Bounds on the magnetization curve of the mixed-spin (1, 1/2) Heisenberg antiferromagnet on the pendant-spin Cairo pentagonal lattice, J = (1, 1, 1, 1)

Spins 1 (A sites) and 1/2 (B, C and D sites) sit on the infinite Cairo pentagonal lattice with one extra site hanging from every site. Its 2D cell has twelve sites (A1, A2, B1 to B4, C1, C2, D1 to D4), and B3(1,0) is B3 shifted by (1,0) cells. Each cell's 16 bonds form four symmetry classes:
class 1, J₁ = 1: A1–B1, A1–B2, A1–B3(1,0), A1–B4, A2–B1(0,1), A2–B2(−1,1), A2–B3, A2–B4 (making a connected net)
class 2, J₂ = 1: B1–B3, B2–B4(0,−1) (making dimers)
class 3, J₃ = 1: A1–C1, A2–C2 (to the pendant sites, making dimers)
class 4, J₄ = 1: B1–D3, B2–D4, B3–D1, B4–D2 (to the pendant sites, making dimers)
H = Σ J Sᵢ·Sⱼ − h Σ Sᶻᵢ counts each bond once, with ħ = 1. Bound the ground-state energy per site e at every h ≥ 0, and the field h* at which all spins become polarized.

Decimal bounds and ranges are rounded outwards (lower ends down, upper ends up). Gaps and the trial energy's size come from the rounded bounds.

Let c₁, c₂, c₃, c₄ be the mean of ⟨S·S⟩ over each class, and m that of ⟨Sᶻ⟩, which by site letter is m = (1/6)m(A) + (1/3)m(B) + (1/6)m(C) + (1/3)m(D). Then e = (2/3)c₁ + (1/6)c₂ + (1/6)c₃ + (1/3)c₄ − hm. A piece with total spin T has Tᶻ ≤ T, so any rising line under its levels, plotted against T, is an operator inequality in Tᶻ. Averaged over the piece's symmetry copies, it holds for these means in any state. S₁, S₂, … are a piece's spins as listed, and a sum of spins shares its letter with its quantum number.

The bond B1–A1 has levels −1, 1/2 at T = 1/2, 3/2, so c₁ ≥ max[−1, (3/2)m(A) + (3/2)m(B) − 7/4].
The bond B1–B3 has levels −3/4, 1/4 at T = 0, 1, so c₂ ≥ max[−3/4, 2m(B) − 3/4].
The bond C1–A1 likewise gives c₃ ≥ max[−1, (3/2)m(A) + (3/2)m(C) − 7/4].
The bond B1–D3 likewise gives c₄ ≥ max[−3/4, m(B) + m(D) − 3/4].
(a) On the five-arm star {A1, B1, B2, B4, C1, B3(1,0)}, K = S₂+…+S₆ and T = S₁+K give S₁·K = (1/2)T(T+1) − (1/2)K(K+1) − 1. Its lowest level for each T is −5/2, −7/2, −1, 5/2 at T = 1/2, 3/2, 5/2, 7/2, and Tᶻ averages to m(A) + 4m(B) + m(C). So
  4c₁ + c₃ ≥ max[−7/2, (5/2)m(A) + 10m(B) + (5/2)m(C) − 29/4, (7/2)m(A) + 14m(B) + (7/2)m(C) − 39/4].
(b) On the four-arm star {B1, B3, D3, A1, A2(0,−1)}, K = S₂+S₃+S₄+S₅ and T = S₁+K give S₁·K = (1/2)T(T+1) − (1/2)K(K+1) − 3/8. Its lowest level for each T is −1, −3/2, −2, 3/2 at T = 1/2, 3/2, 5/2, 7/2, and Tᶻ averages to 2m(A) + 2m(B) + m(D). So
  2c₁ + c₂ + c₄ ≥ max[−2, 7m(A) + 7m(B) + (7/2)m(D) − 43/4].
(c) On the three-arm star {A1, B1, B2, C1}, K = S₂+S₃+S₄ and T = S₁+K give S₁·K = (1/2)T(T+1) − (1/2)K(K+1) − 1. Its lowest level for each T is −5/2, −1, 3/2 at T = 1/2, 3/2, 5/2, and Tᶻ averages to m(A) + 2m(B) + m(C). So
  2c₁ + c₃ ≥ max[−5/2, (3/2)m(A) + 3m(B) + (3/2)m(C) − 13/4, (5/2)m(A) + 5m(B) + (5/2)m(C) − 19/4].

Minimizing e under these, with c₁ ≤ 1/2, c₂ ≤ 1/4, c₃ ≤ 1/2, c₄ ≤ 1/4, |m(A)| ≤ 1, |m(B)| ≤ 1/2, |m(C)| ≤ 1/2 and |m(D)| ≤ 1/2, gives a broken line:
h | optimal c₁, c₂, c₃, c₄ | optimal m(A), m(B), m(C), m(D) | e ≥
0 to 1/2 | −5/8, 0, −1, −3/4 | 2/3, 1/12, −1/6, −1/12 | −5/6 − (1/12)h
1/2 to 1 | −5/8, −7/12, −1, −1/6 | 2/3, 1/12, −1/6, 1/2 | −53/72 − (5/18)h
1 to 2 | −7/8, 1/12, 0, −1/3 | 2/3, −1/12, 1/2, 1/2 | −49/72 − (1/3)h
2 to 5 | −5/8, −7/12, 0, −1/6 | 2/3, 1/12, 1/2, 1/2 | −41/72 − (7/18)h
5 to 35/6 | −1/2, −5/12, 0, −1/12 | 2/3, 1/6, 1/2, 1/2 | −31/72 − (5/12)h
above 35/6 | 1/2, 1/4, 1/2, 1/4 | 1, 1/2, 1/2, 1/2 | 13/24 − (7/12)h
As e is concave in h, and its slope is at least −7/12, only the corners need proof, each by a positive combination of the inequalities. For example:
  h = 0: e = (1/12)c₃ + (1/6)c₄ + (1/12)(4c₁ + c₃) + (1/6)(2c₁ + c₂ + c₄) ≥ −1/12 − 1/8 − 7/24 − 1/3 = −5/6
  h = 2: e = (1/12)(−m(C)) + (1/2)(−m(D)) + (1/36)(2c₁ − 3m(A) − 3m(B)) + (1/72)(2c₃ − 3m(A) − 3m(C)) + (1/6)(c₄ − m(B) − m(D)) + (1/6)(2c₁ + c₂ + c₄) + (5/72)(4c₁ + 2c₃ − 3m(A) − 6m(B) − 3m(C)) ≥ −1/24 − 1/4 − 7/72 − 7/144 − 1/8 − 1/3 − 65/144 = −97/72
  h = 35/6: e = (7/12)(−m(C)) + (29/18)(−m(D)) + (7/36)(2c₁ − 3m(A) − 3m(B)) + (1/6)(c₂ − 2m(B)) + (1/72)(2c₃ − 3m(A) − 3m(C)) + (1/3)(c₄ − m(B) − m(D)) + (5/72)(4c₁ + 2c₃ − 5m(A) − 10m(B) − 5m(C)) ≥ −7/24 − 29/36 − 49/72 − 1/8 − 7/144 − 1/4 − 95/144 = −103/36

Trial states give upper bounds. In the cone state the spins have azimuth 0° at A1, 0° at A2, 180° at B1, 180° at B2, 180° at B3, 180° at B4, 180° at C1, 180° at C2, 0° at D1, 0° at D2, 0° at D3, 0° at D4 in every cell, and one polar angle θ. So e ≤ −(11/24) sin²θ + (13/24) cos²θ − (7/12)h cos θ, which is least at cos θ = (7/24)h, up to 1.
State 1 has A1 and A2 down and the rest up: c₁ = −1/2, c₂ = 1/4, c₃ = −1/2, c₄ = 1/4 and m = 1/4, so e ≤ −7/24 − (1/4)h.
State 2 has each class-2 bond at its lowest level with T = Tᶻ = 0, and the other spins up: c₁ = 0, c₂ = −3/4, c₃ = 1/2, c₄ = 0 and m = 5/12, so e ≤ −1/24 − (5/12)h.
State 3 has all spins up: c₁ = 1/2, c₂ = 1/4, c₃ = 1/2, c₄ = 1/4 and m = 7/12, so e ≤ 13/24 − (7/12)h.

The pieces are added one at a time below. Gaps are relative to 0.458, the size of the trial energy at h = 0. The last column is what the inequalities allow once e is at most the trial energy, before that is rounded.
h | e ≥ from bonds | with (a) | with (b) | with (c) | e ≤ | gap | m over its saturated value
0 | −1.209 | −0.959 | −0.834 | −0.834 | −0.458 (cone) | 82% | ≤ 0.71
1 | −1.292 | −1.209 | −1.042 | −1.014 | −0.543 (cone) | 103% | ≤ 0.83
2 | −1.584 | −1.492 | −1.417 | −1.348 | −0.875 (state 2) | 103% | 0.03 to 0.89
3 | −1.959 | −1.842 | −1.796 | −1.737 | −1.291 (state 2) | 97% | 0.28 to 0.95
4 | −2.375 | −2.209 | −2.185 | −2.125 | −1.791 (state 3) | 73% | 0.44 to 1.00
5 | −2.792 | −2.584 | −2.574 | −2.514 | −2.375 (state 3) | 30% | 0.58 to 1.00

Above h = 35/6 the lower bound equals the polarized state's energy, so h* ≤ 35/6. The cone is lower than that state up to h = 24/7. Small tilts εu, with u = 7, 7, −7, −7, −7, −7, −2, −2, 1, 1, 1, 1 on A1, A2, B1, B2, B3, B4, C1, C2, D1, D2, D3, D4, do better. As Σ(uᵢ − uⱼ)² is 1568, 0, 162 and 256 by class, they change a cell's energy by ε²/2 times hΣSᵢuᵢ² − ΣJSᵢSⱼ(uᵢ − uⱼ)² = 202h − 929, which is negative for h < 929/202. So 4.599 ≤ h* ≤ 5.834.